Weighted clusters for the spin-1 bilinear-biquadratic model on the floret pentagonal lattice, J = (1, 1, 1), b = −2

Spins 1 sit on the infinite floret pentagonal lattice (the dual of the tiling 3⁴.6). Its 2D cell has nine sites (A, B1 to B6, C1, C2), and B2(0,−1) is B2 shifted by (0,−1) cells. Each cell's 15 bonds form three symmetry classes:
class 1, J₁ = 1: A–B1, A–B2(0,−1), A–B3, A–B4, A–B5(1,0), A–B6 (making six-arm stars)
class 2, J₂ = 1: B1–B2, B3–B4(−1,−1), B5–B6 (making dimers)
class 3, J₃ = 1: B1–C1, B2–C2, B3–C1(0,−1), B4–C2, B5–C1, B6–C2(−1,−1) (making three-arm stars)
H = Σ J [Sᵢ·Sⱼ + b (Sᵢ·Sⱼ)²] counts each bond once, with b = −2 and ħ = 1. Bound the ground-state energy per site, e.

Bounds are rounded outwards (lower ones down, upper ones up). Unless stated otherwise, gaps and percentages come from the printed numbers.

Let c₁, c₂, c₃ be the means of ⟨S·S⟩ over each class and q₁, q₂, q₃ those of ⟨(S·S)²⟩ over each class. Then e = (2/3)c₁ + (1/3)c₂ + (2/3)c₃ − (4/3)q₁ − (2/3)q₂ − (4/3)q₃. One bond has S·S = −2, −1, 1 at total spin 0, 1, 2, with levels −10, −3, −1. Term by term, e ≥ −(5/3) × 10 > −16.6667.

Any state bounds e from above. These repeat a unit along the given cell vectors, perhaps with commuting or disjoint gates on top, so that interval arithmetic can evaluate them on the infinite lattice.
optimized unit | repeated by | e ≤
27 unentangled spins | (1,2) (1,−1) | −7.2331
one 10-site, one 9-site and one 8-site cluster | (1,2) (1,−1) | −8.6015
one 10-site, one 9-site and one 8-site cluster joined by seven 3-site and two 2-site gates | (1,2) (1,−1) | −8.9483

For Anderson's cluster bound, spread one cell's total couplings, 6 for c₁, 3 for c₂, 6 for c₃, −12 for q₁, −6 for q₂ and −12 for q₃, over the matching terms in a cluster, to make an operator W. Averaged over its symmetry copies, ⟨W⟩ = 9e in the ground state, so e ≥ λ/9 for its lowest eigenvalue λ. The weights can be tuned, and other terms added with weights that cancel over equivalent places, since neither changes that average. These are five of 38 clusters tried with tuned weights, each the best trade-off of bound and simplicity in its size range, except IV, picked as a weaker contrast:
I, B1 with two of its three neighbours and two further sites: B1, C1, B2, B3(0,1), A(0,1)
II, B1 with its three neighbours and two further sites: B1, C1, B2, A, C2, B4
III, a pentagon with three of its eight neighbours: A, B1, B2, C2, B4, B6(1,1), B3(1,1), C1
IV, a class-2 bond with its four neighbours and two further sites: B1, B2, C1, C2, A, A(0,1), B5, B6(1,1)
V, a class-2 bond with its four neighbours and four further sites: B1, B2, C1, C2, A, A(0,1), B4, B3(0,1), B5, B6(1,1)

The table has certified lower bounds on e, with the number of free weights in brackets. The gap is from a row's best bound to the best trial state's energy, relative to 4.5039, that state's depth below the infinite-temperature energy −40/9.
cluster | sites | bonds by class | equal weights | tuned weights | added pair terms | added four-site terms | gap | seconds
I | 5 | 2+1+2 | −10.7513 | −10.7513 (4) | none free | none free | 40% | <0.1
II | 6 | 2+1+3 | −10.8952 | −10.4812 (6) | −10.3091 (10) | none free | 30% | 0.2
III | 8 | 2+2+4 | −10.5464 | −10.1866 (10) | −10.0322 (26) | −10.0181 (43) | 24% | 3
IV | 8 | 2+1+4 | −12.1577 | −10.9396 (2) | −10.2290 (6) | none free | 28% | 0.8
V | 10 | 4+1+6 | −11.2695 | −10.0636 (6) | −9.9681 (16) | not run | 23% | 23
On V, tuned weights close 52% of the gap from −11.2695 and added pair terms 4.1%.

Number the sites of V from 1 to 10. Each row's terms share its weight evenly.
for | terms | equal weight | mean in a ground state of that W | tuned weight
c₁ | 1–5, 2–6 | 3 | −0.309 | 2.1
c₁ | 5–7, 6–8 | 3 | −1.903 | 3.9
c₂ | 1–2 | 3 | −1.890 | 3
c₃ | 1–3, 2–4 | 2 | −0.156 | 1.7
c₃ | 3–8, 4–7 | 2 | −0.342 | 3.8
c₃ | 3–9, 4–10 | 2 | −1.924 | 0.5
q₁ | 1–5, 2–6 | −6 | 1.656 | −10.2
q₁ | 5–7, 6–8 | −6 | 3.834 | −1.8
q₂ | 1–2 | −6 | 3.811 | −6
q₃ | 1–3, 2–4 | −4 | 1.524 | −8.8
q₃ | 3–8, 4–7 | −4 | 1.718 | −1
q₃ | 3–9, 4–10 | −4 | 3.877 | −2.2
Equal weights let q₃ be 1.524 on 1–3 but 3.877 on the equivalent 3–9. Tuning gives these two terms the weights −4.4 and −1.1, and both means become 2.454 in a mixture of the tuned W's lowest states. For total Sᶻ = 0, 1, 2, 3, 4, W's lowest levels are −90.6161, −90.6161, −90.6161, −87.0463, −84.9962, and no other sector goes below the least of them. With these rounded weights, interval Cholesky factorization proves W ≥ −90.6162, so e ≥ −10.0685. The table's −10.0636 comes from a separate certificate, with the weights tuned to seven decimals.

That optimum still tells apart operators that the lattice makes equivalent. Added terms equalize the sets (a), (b) and (c) in turn, each the best of up to four tried, using five of the ten further free weights.
set | added terms | mean just before its turn | weight
(a) | S·S on 1–6, 2–5 | 0.203 | 2.9
(a) | S·S on 5–9, 6–10 | −0.101 | −2.9
(b) | (S·S)² on 1–8, 2–7 | 1.554 | 0.9
(b) | (S·S)² on 1–9, 2–10 | 1.520 | −3.6
(b) | (S·S)² on 7–10, 8–9 | 1.620 | 2.7
(c) | S·S on 1–8, 2–7 | 0.094 | 1.1
(c) | S·S on 1–9, 2–10 | 0.061 | −3.2
(c) | S·S on 7–10, 8–9 | 0.227 | 2.1
The twelve earlier weights are now 5.8, 0.2, 3, 2.3, 2.7, 1, −8.3, −3.7, −6, −8.3, −1.5, −2.2. With this rounding, W ≥ −90.0653, so e ≥ −10.0073, a gain of 0.0612. With unrounded weights, the three steps bring 45.4%, 10.2% and 44.4% of the gain. The table's −9.9681 comes from a separate certificate, with all 16 free weights tuned to seven decimals.

The best lower bound is the table's entry for V with added pair terms, whose certificate isn't printed. So −9.9681 ≤ e ≤ −8.9483, which is 1.7152 to 2.7350 below the unentangled state's −7.2331. Diagonalizing 9 sites with periods (1,0) (0,1) gives an uncertified −9.2113.
uncertified mean | optimum of cluster V | best trial state | difference × coefficient in e
c₁ | −1.0814 | −0.4225 | 0.4393
c₂ | −0.6489 | −0.9697 | −0.1069
c₃ | −0.8254 | −0.7936 | 0.0212
q₁ | 2.7702 | 2.0593 | 0.9479
q₂ | 2.2544 | 2.7007 | −0.2975
q₃ | 2.4630 | 2.4511 | 0.0159
The last column adds up to 1.0199, which differs from cluster V's gap of 1.0198 owing to rounding.

Retuning cluster III, without added terms, at other values of b gives these bounds, beside some of its uncertified means:
b | e ≥ | q₁ | q₂ | q₃
−3.5 | −16.6757 | 2.76 | 2.33 | 2.57
−3 | −14.5092 | 2.76 | 2.33 | 2.57
−2.5 | −12.3456 | 2.76 | 2.32 | 2.57
−1.5 | −8.0355 | 2.74 | 2.30 | 2.55
−1 | −5.8999 | 2.71 | 2.28 | 2.52
0 | −1.9586 | 2.08 | 1.91 | 2.08
Used as a trial state at another b, the original ground state has energy e + ((2/3)q₁ + (1/3)q₂ + (2/3)q₃)(b + 2), which can't be below that row's bound. Since e ≤ −8.9483, b = 0 gives (2/3)q₁ + (1/3)q₂ + (2/3)q₃ ≥ (−1.9586 + 8.9483)/2 ≥ 3.494 and b = −3.5 gives (2/3)q₁ + (1/3)q₂ + (2/3)q₃ ≤ (−16.6757 + 8.9483)/(−1.5) ≤ 5.152.